A two-dimensional donor in a disc with a magnetic field and a flux line: hypervirial bounds

In effective atomic units, H = ½(−i∇ + A)² − 1/r acts in the 2D continuum region r < 1, with ψ = 0 at r = 1. The vector potential A_φ = 2r + 0.5/r describes a uniform field B = 4 and a line of 0.5 flux quanta at the centre. States go as e^(imφ). The wave function is regular at r = 0. Use moments of the density to locate E, the second level with m = 0, and its force on the wall at r = R = 1, meaning −∂E/∂R at fixed potential. Levels are counted within that sector.

Bounds, including intermediate ones, are rounded outwards (lower ones down, upper ones up). Gaps come from the printed numbers.

Here ½(m/r + A_φ)² = 0.125/r² + 1 + 2r², so the kinetic energy has angular momentum 1/2. With r = x and e = 2E, u = √r × (radial function) obeys −u″ + Qu = eu, where Q = −2/x + 2 + 4x². Let ∫u² dx = 1 and w = u′(1)². For g(0) = 0, the commutator with g∂ + ∂g gives ⟨Dg⟩ = g(1)w, where Dg = ½g‴ + 2(e − Q)g′ − Q′g. So
  g = x: w = 2e + 2⟨1/x⟩ − 4 − 16⟨x²⟩
  g = x²: w = 4e⟨x⟩ + 6 − 8⟨x⟩ − 24⟨x³⟩
  g = x³: w = 6e⟨x²⟩ + 3 + 10⟨x⟩ − 12⟨x²⟩ − 32⟨x⁴⟩
  g = x⁴: w = 8e⟨x³⟩ + 12⟨x⟩ + 14⟨x²⟩ − 16⟨x³⟩ − 40⟨x⁵⟩
  g = x⁵: w = 10e⟨x⁴⟩ + 30⟨x²⟩ + 18⟨x³⟩ − 20⟨x⁴⟩ − 48⟨x⁶⟩
  g = x⁶: w = 12e⟨x⁵⟩ + 60⟨x³⟩ + 22⟨x⁴⟩ − 24⟨x⁵⟩ − 56⟨x⁷⟩
  g = x⁷: w = 14e⟨x⁶⟩ + 105⟨x⁴⟩ + 26⟨x⁵⟩ − 28⟨x⁶⟩ − 64⟨x⁸⟩
If Dg > 0 inside and g(1) ≤ 0, the two sides have opposite signs, so no level has that e. Dg is linear in e, so checking two energies excludes all between. The windows below are placed knowing the levels, from local-energy bounds.

g = x − 50x² + 248x³ − 446x⁴ + 341x⁵ − 94x⁶ has g(1) = 0 and
  x·Dg = e(2x − 200x² + 1488x³ − 3568x⁴ + 3410x⁵ − 1128x⁶) + 2 + 440x − 2472x² + 994x³ + 8834x⁴ − 16824x⁵ + 20096x⁶ − 16368x⁷ + 5264x⁸.
At e = 15 that is 2 + 470x − 5472x² + 23314x³ − 44686x⁴ + 34326x⁵ + 3176x⁶ − 16368x⁷ + 5264x⁸, which stays above 0.3 on 0 < x < 1, coming closest near x = 0.28.
At e = 21 that is 2 + 482x − 6672x² + 32242x³ − 66094x⁴ + 54786x⁵ − 3592x⁶ − 16368x⁷ + 5264x⁸, which stays above 0.71 on 0 < x < 1, coming closest near x = 0.70.
This excludes 15 ≤ e ≤ 21.

g = 3x − 15x² − 107x³ + 636x⁴ − 1147x⁵ + 869x⁶ − 239x⁷ has g(1) = 0 and
  x·Dg = e(6x − 60x² − 642x³ + 5088x⁴ − 11470x⁵ + 10428x⁶ − 3346x⁷) + 6 − 423x + 6682x² − 24270x³ + 21678x⁴ + 20387x⁵ − 52510x⁶ + 61748x⁷ − 48664x⁸ + 15296x⁹.
At e = 24 that is 6 − 279x + 5242x² − 39678x³ + 143790x⁴ − 254893x⁵ + 197762x⁶ − 18556x⁷ − 48664x⁸ + 15296x⁹, which stays above 0.98 on 0 < x < 1, coming closest near x = 0.04.
At e = 26 that is 6 − 267x + 5122x² − 40962x³ + 153966x⁴ − 277833x⁵ + 218618x⁶ − 25248x⁷ − 48664x⁸ + 15296x⁹, which stays above 0.34 on 0 < x < 1, coming closest near x = 0.23.
This excludes 24 ≤ e ≤ 26.

Local-energy bounds show that the second level is the only one between e = 26 and 61, with the next Δ ≈ 48.6 higher. For each degree of g, linear programs extend chains of excluded windows inwards from those two values until the steps become small, each aimed part of the way to the known level and checked exactly. On what is left, any g with g(1) = 1 puts w between the extremes of Dg.
degree | new windows | e ≥ | e ≤ | gap/Δ | w ≥ | w ≤ | seconds
4 | 0 | 26 | 61 | 0.72 | – | – | 0.05
6 | 0 | 26 | 61 | 0.72 | – | – | 0.07
8 | 4 | 31 | 61 | 0.62 | – | – | 0.2
10 | 4 | 35 | 61 | 0.53 | – | – | 0.2
12 | 16 | 36.3 | 38.6 | 0.047 | 69.8 | 75.5 | 0.7
14 | 15 | 36.37 | 37.33 | 0.020 | 69.8 | 72.4 | 0.8
16 | 10 | 36.39 | 37.04 | 0.013 | 69.9 | 71.6 | 0.8
The best of these give 18.19 ≤ E ≤ 18.52, and the force w/(2R³) = w/2 lies between 34.95 and 35.80.

The eigenfunction has e ≈ 36.45, ⟨1/x⟩ ≈ 3.208, ⟨x⟩ ≈ 0.5060 and ⟨x²⟩ ≈ 0.3275 (uncertified), so the first relation reads w ≈ 72.90 + 6.42 − 4.00 − 5.24 ≈ 70.1.